Quantum energy of a crystal with the rock-salt structure at T = 1/2

An infinite crystal has lattice vectors (0, 1, 1), (1, 0, 1) and (1, 1, 0), with A of mass 4 at (0, 0, 0) and B of mass 1 at (1, 0, 0). Each pair along a unit vector n has energy ½κ(n·(u − u′))² in its displacements, with κ = 1 at distance 1 and κ = 1 at distance √2. With ħ and Boltzmann's constant 1, bound W, the excess of the quantum over the classical mean energy per mode.

Bounds are rounded outwards (lower ones down, upper ones up), and the gaps between them come from the printed numbers.

W is the mean of g = T(y coth y − 1), y = √x, over the eigenvalues x = ω² of D, the matrix of force constants with each row divided by the mass of its site. As a sum of 2Tx/(x + ν²) over Matsubara frequencies ν, g(x) has derivatives of alternating sign. Since (a − b)² ≤ 2a² + 2b² for each spring, x is at most twice the highest ω² of one atom with the rest clamped, so x ≤ 12.

Site A has twelve springs of 1 to mass 4 and six springs of 1 to mass 1, so its own block of D has eigenvalues 3/2, 3/2, 3/2 and it adds to tr D² 3×(3/2)² + 12×1/16 + 6×1/4 = 9.
Site B has six springs of 1 to mass 4 and twelve springs of 1 to mass 1, so its own block of D has eigenvalues 6, 6, 6 and it adds to tr D² 3×6² + 6×1/4 + 12×1 = 243/2.

For k = 0, 1, …, the moments mₖ = ⟨xᵏ⟩ begin 1, 15/4, 87/4, 9785/64, 602367/512, 19529075/2048, 655029313/8192. The means of (12 − x)xᵏ begin 33/4, 93/4, 6919/64, 336993/512, 9384541/2048, 282366287/8192.

A Gauss, Radau or Lobatto rule replaces the spectrum by a few weighted nodes with the same moments up to order K, fixing none, one or both ends of x's range as nodes. The others are the roots of a polynomial that is orthogonal under the weight which vanishes at those ends. The rule integrates a Hermite interpolant of g, whose remainder has one sign, so rules with a node at 0 give lower bounds and the others upper bounds.
K = 1: Lobatto gives (11/16) g(0) + (5/16) g(12), so W ≥ 0.386.
   Gauss gives g(15/4), so W ≤ 0.510.
K = 2: Radau gives (41/116) g(0) + (75/116) g(29/5), so W ≥ 0.467.
   Radau gives (363/404) g(31/11) + (41/404) g(12) ≈ 0.3594 + 0.1254, so W ≤ 0.485.
K = 3: Lobatto gives 0.2708 g(0) + 0.68028 g(4.6499) + 0.04890 g(12) ≈ 0 + 0.4132 + 0.0604, so W ≥ 0.4736.
   Gauss, from the roots of 1968x² − 18260x + 25671, gives 0.6527 g(1.727) + 0.3473 g(7.551) ≈ 0.1693 + 0.3075, so W ≤ 0.4768.
K = 4: Radau, from the roots of 410736x² − 4450290x + 9065633, gives 0.1446 g(0) + 0.5916212 g(2.719835) + 0.263816 g(8.11508) ≈ 0 + 0.229466 + 0.246388, so W ≥ 0.47585.
   Radau, from the roots of 1439088x² − 11946066x + 14808137, gives 0.59253 g(1.5167) + 0.39081 g(6.7844) + 0.01666 g(12) ≈ 0.13654 + 0.31916 + 0.02058, so W ≤ 0.47628.

Gaps are relative to the last row's midpoint, W ≈ 0.476.
K | W ≥ | W ≤ | gap/W
5 | 0.476009 | 0.476093 | 0.018%
6 | 0.4760716 | 0.4760815 | 0.0021%
7 | 0.4760746 | 0.4760766 | 0.00042%
8 | 0.47607583 | 0.47607613 | 6.3×10⁻⁵%
These rules and 12 exact moments took 0.5 s. The Wigner–Kirkwood series begins 5/8 − 29/120 + 1957/12096 − 200789/1612800 ≈ 0.4206. Over a range of T, K = 8 gives:
T | W ≥ | W ≤
2 | 0.152624 | 0.152625
1 | 0.286539 | 0.286540
1/2 | 0.476075 | 0.476077
1/4 | 0.65558 | 0.65569
1/8 | 0.7720 | 0.7734

Taking diagonal elements on B alone, with moments 1, 6, 81/2, 1187/4, 18483/8, 2406329/128, …, bounds its kinetic energy per coordinate: 0.614374550 ≤ ⟨p²/2m⟩ ≤ 0.614374637, where classically it is 1/4.